Rotational levels of ²³Na⁷⁹Br up to J = 80

For the ¹Σ⁺ state of ²³Na⁷⁹Br, let ρ = r/(2.519 Å) > 0 be the scaled bond length and z = 1 − 1/ρ. At rotational quantum number J, in cm⁻¹,

H_J = 0.1492(−d²/dρ² + J(J + 1)/ρ²) + V, V = 145000z² − 157000z³ − 10000z⁴ + 2700000z⁶.

The constant B = 0.1492 belongs to the reduced mass 17.803 u. V was fitted to CCSD(T)/def2-TZVPP energies from 2.23 to 2.96 Å (rms error 0.6 cm⁻¹ about its unrounded minimum) and made to keep a single well outside that range; the rounded numbers define H_J.

Bound the lowest eigenvalue E(J) for J ≤ 80, and the rotational constant B₀ = 0.1492⟨1/ρ²⟩ of the J = 0 state. All claims are about this model, not about experiment.

Bounds, including the coefficients of linear ones, the range of B₀'s percentage change and any figure marked "at least", are rounded outwards (lower ones down, upper ones up). Gaps and percentages come from the printed numbers.

By Sturm's theorem V ≥ 115880(z − 0.00024)² − 0.04 for all z < 1. The right side is Kratzer's potential, 115880/ρ² − 231704.4/ρ + 115824.3. Its 1/ρ² term joins the centrifugal one, leaving a Coulomb problem at any J. With g = 115880/0.1492 = 776675.603 and n = ½ + √(g + (J + ½)²),

E(J) ≥ 115880·0.99976²·(1 − g/n²) − 0.04.

At J = 0, n = 881.792150 and E ≥ 131.3; at J = 80, n = 885.460933 and E ≥ 1088.0. The curve 115900(z − 0.0003)² − 1, also under V and with its own g = 776809.651, gives a lower bound β on the next level when n is raised by 1.

Trial functions ρ^p exp(−bρ) have rational moments. For J = 0 take p = 985.8 and b = 984, so that (1971.6 − k)⟨zᵏ⁺¹⟩ = (3.6 − 2k)⟨zᵏ⟩ + k⟨zᵏ⁻¹⟩ and ⟨z⟩ = 0.00183, ⟨z²⟩ = 0.000508942, ⟨z³⟩ = 1.751×10⁻⁶, ⟨z⁴⟩ = 7.73×10⁻⁷, ⟨z⁵⟩ = 1.83×10⁻⁹ and ⟨z⁶⟩ = 1.96×10⁻⁹. The kinetic energy is 0.1492·984²/1970.6 = 73.3095 and ⟨V⟩ = 73.7966 − 0.2749 − 0.0077 + 0.0053. The sum ε, rounded up below, is an upper bound, and with the variance σ² Temple's lower bound is ε − σ²/(β − ε).

J | Kratzer's bound | p | b | ε | σ² | β | Temple's bound
0 | 131.3 | 985.8 | 984 | 146.829 | 19.4 | 392.2 | 146.749
20 | 193.8 | 985.2 | 983 | 209.268 | 19.4 | 454.5 | 209.188
40 | 374.9 | 983.5 | 980 | 390.329 | 19.4 | 635 | 390.249
60 | 673.6 | 981.5 | 976 | 689.115 | 19.2 | 932.7 | 689.035
80 | 1088.0 | 978.36 | 970 | 1104.134 | 19.0 | 1345.6 | 1104.055

At J = 80 the gap between the bounds, relative to the rotational energy 957.3, is 1.7% with Kratzer's curve (200 ms) and 0.0083% with Temple's (70 ms, given β). Mixing in the powers ρ^(p−2) to ρ^(p+2) gives [1104.111985, 1104.112020], or 3.7×10⁻⁶% (4 ms, given β, p and b), and with ρ^(p−4) to ρ^(p+4) the gap is 1.0×10⁻⁷% (7 ms). Those nine functions give 146.806962 ≤ E(0) ≤ 146.806963, 209.245356 ≤ E(20) ≤ 209.245357, 390.306912 ≤ E(40) ≤ 390.306913, 689.092441 ≤ E(60) ≤ 689.092442 and 1104.112014 ≤ E(80) ≤ 1104.112015.

H_J is linear in λ = J(J + 1), so E is a minimum of linear functions and concave in λ. It lies above the chord from λ = 0 to 6480, and below the line given by the J = 0 trial function, whose ⟨1/ρ²⟩ is 1968²/(1971.6·1970.6). For all 81 values of J at once,

146.806 + 0.147732λ ≤ E(J) ≤ 146.829 + 0.148732λ.

At J = 40 (λ = 1640) this reads 389.08648 ≤ E ≤ 390.74948. The chord loses 1.2 there, against 15 for Kratzer's curve.

B₀ is the slope at λ = 0, so it lies between the slopes of the chords on either side. The operator is just as well defined for the unphysical λ = ±¼. Thirteen functions give E ≥ 146.7697808397 at λ = −¼, E ≤ 146.8069626744 at 0 and E ≥ 146.8441444897 at ¼, so 0.148727261 ≤ B₀ ≤ 0.148727339. Zero-point motion thus changes the rotational constant of ²³Na⁷⁹Br by −0.3169% to −0.3167%. Dunham's first-order estimate, with ω = 2√(0.1492·145000) and a₁ = −157000/145000 − 2, is B + 3B²(1 + a₁)/ω = 0.1487271761, too low by at least 8.4×10⁻⁸.

Concavity also makes the rigid rotor E(0) + B₀λ an upper bound. Its certified excess, beside the usual centrifugal estimate (0.1492²/145000)λ², is:

J | excess | estimate
20 | [0.027054, 0.027090] | 0.0270812
40 | [0.41275, 0.41289] | 0.4129118
60 | [2.05629, 2.05659] | 2.056515
80 | [6.44759, 6.44811] | 6.44644

At J = 80 the estimate is too low by at least 0.0011.

Gaps and ratios use the printed bounds unless stated. Intermediate decimals and uncertified values are each rounded from full precision.